A moment bootstrap for the Hubbard model on the dice lattice at n = 1

Spin-½ electrons move on an infinite two-dimensional lattice with sites A, B and C in each cell. Each cell's bonds, with the far end's cell offset in brackets, are A–B, B–A(1,0), C–A(1,0), B–A(0,1), C–A(0,1), C–A(1,1). Coordination numbers are 6 for A, and 3 for B and C.

  H = −Σ_bonds t T_ij + Σ_sites (U/2) q_i²,

with T_ij = Σ_σ (c†_iσ c_jσ + h.c.) and q_i = n_i − 1. Here t = 1 and U = 16. There is n = 1 electron per site, and e is the ground-state energy per site. Which families of operators raise the lower bound on e most?

Bounds on e are rounded outwards (lower ones down, upper ones up). Gaps and percentages come from the rounded bounds.

For any operators O_a, the matrix ⟨O_a† O_b⟩ is positive semidefinite. The expectation values (moments) of a ground state averaged over the symmetries of H, particle–hole included, obey this. So the least energy of all symmetric moments that do, and that have the given density, is a lower bound, which a sum of squares certifies. Sites are named by position, so B10 is site B of cell (1,0). The equations of motion
  [c↑(A11), H] = −[c↑(C00) + c↑(B01) + c↑(C01) + c↑(B10) + c↑(C10) + c↑(B11)] + 16(n↓(A11) − ½) c↑(A11),
  [c↑(B00), H] = −[c↑(A00) + c↑(A01) + c↑(A10)] + 16(n↓(B00) − ½) c↑(B00)
suggest which O to try.

Positive density matrices on single bonds, kept throughout, give e ≥ −1.6569. At that optimum the amplitudes g = ⟨c†_i↑ c_j↑⟩ around site A have Σg² = 6 × 0.3536² ≈ 0.750, above Pauli's limit ⟨n↑⟩(1 − ⟨n↑⟩) = 0.500 × 0.500 ≈ 0.250. Operators are taken from windows: those of radius 0 to 3, counted in bonds, around the sites B00 C00 A01 hold 3, 10, 23 and 38 sites. Taking as O every c_i and c†_i in the largest window gives −1.2080. That optimum has Σg² = 6 × 0.1875² ≈ 0.211. The site is empty, spin up, spin down or doubly occupied with probabilities 0.018, 0.482, 0.482 and 0.018, for which Cauchy–Schwarz allows 0.482(√0.018 + √0.018)² ≈ 0.035, so no state has these moments. Adding b_iσ = (2n_i,−σ − 1)c_iσ gives −0.4421. With windows of radius 0, 1, 2 and 3 this bound is −1.2207, −0.4603, −0.4426 and −0.4421.

Upper bounds come from trial states. Uncorrelated sites, filled at random so as to minimize just the on-site terms, have energy 0. A Hartree–Fock state (local spins up to 0.49, a net spin of 0.17 per site) gives e ≤ −0.2448. Separate strips holding 5/6 of the bonds, in matrix-product states of bond dimension 120, give e ≤ −0.2372. A gap is the distance from a lower bound to −0.2448, relative to the energy 0.2448 gained over the uncorrelated sites.

Each round now tries every remaining family and keeps the best. One-site operators fill the window of radius 2, and the others that of radius 1, which has 12 bonds. Here a pair i, j is a bond; l is two bonds from i; S is the spin. Adjoints and all spin components are included. The 4-site ρ is the density matrix of the sites B00 C00 A01 A10. A ground state also has ⟨[H, O]⟩ = 0, which is tried for number-conserving O of low degree whose equation needs no new moments. Each entry is the rise of the rounded lower bound, in percent of the distance 0.1973 from −0.4421 to the upper bound, and 0 stands for anything under 0.05.
family | new moments at first | round 1 | round 2 | round 3 | round 4
{n_i, n_i², S_i, c†_i c_j} | 128 | 0 | 0 | 0 | 0
{c_i c_i, c_i c_j} | 45 | 0 | 0 | 0 | 0
q_i c_j | 88 | 12.0 | 0.3 | 0.1 | 0.1
S_i c_j | 102 | 58.0 | kept | kept | kept
c†_i c_j c_j | 88 | 1.2 | 0.1 | 0.1 | 0
S_i S_j | 34 | 0 | 0 | 0 | 0
q_i q_j | 17 | 0 | 0 | 0 | 0
S_i b_j | 102 | 41.1 | 8.2 | kept | kept
c†_i c_l | 114 | 0 | 0 | 0 | 0
S_i c_l | 231 | 9.7 | 7.6 | 9.4 | kept
4-site ρ | 156 | 4.6 | 3.0 | 6.4 | 0.8
⟨[H, O]⟩ = 0 | 0 | 0 | 0 | 0 | 0
Once S_i b_j is in, the gain from 4-site ρ grows from 3.0% to 6.4%. Most of what S_i b_j offered in round 1 is also supplied by S_i c_j. Most of what q_i c_j offered in round 1 is also supplied by S_i c_j.

In the ladder each row adds to those above it. The last columns are some uncertified means at one optimum. Sums and limits use their unrounded values.
added | moments | largest matrix | seconds for this solve alone | lower bound | gap | q_i² on A | q_i² on B and C | T_ij | S_i·S_j | Σg² | its Cauchy–Schwarz limit
bonds only | 8 | 4 | <0.1 | −1.6569 | 577% | 0.146 | 0.146 | 1.414 | −0.640 | 0.750 | 0.125
c_i | 17 | 38 | <0.1 | −1.2080 | 393% | 0.036 | 0.036 | 0.750 | −0.723 | 0.211 | 0.035
b_i | 48 | 76 | <0.1 | −0.4421 | 81% | 0.066 | 0.033 | 0.398 | −0.503 | 0.059 | 0.062
S_i c_j | 150 | 100 | 0.1 | −0.3276 | 34% | 0.057 | 0.031 | 0.323 | −0.329 | 0.039 | 0.054
S_i b_j | 302 | 124 | 0.3 | −0.3115 | 27% | 0.055 | 0.030 | 0.309 | −0.338 | 0.036 | 0.052
S_i c_l | 679 | 164 | 1 | −0.2929 | 20% | 0.053 | 0.028 | 0.293 | −0.304 | 0.032 | 0.051
4-site ρ | 811 | 164 | 1 | −0.2914 | 19% | 0.053 | 0.028 | 0.291 | −0.306 | 0.032 | 0.050
all the others at once | 1543 | 212 | 5 | −0.2903 | 19% | 0.053 | 0.028 | 0.290 | −0.304 | 0.031 | 0.050
A spin with six neighbours has Σ_j S_i·S_j ≥ −2. In the row 'S_i b_j', site A holds a spin with probability 0.945, which allows −1.890, yet the sum is −2.030. The later rows respect this to 0.01 at that site.

From the bound −0.2914 after round 4, leaving out c_i costs 0.1588; b_i costs 0.1546; S_i c_j costs 0.0213; S_i b_j costs 0.0212; S_i c_l costs 0.0074; 4-site ρ costs 0.0015.

The gap 0.0455 of the best bound splits among the terms of H by the difference of their uncertified means:
term | coefficient per site | mean in the bound | in the best trial state | part of the gap
q_i² on A | 8/3 | 0.0533 | 0.0438 | −0.025
q_i² on B and C | 16/3 | 0.0275 | 0.0222 | −0.028
T_ij | −2 | 0.2896 | 0.2399 | 0.099

Result: −0.2903 ≤ e ≤ −0.2448, a gap of 19%.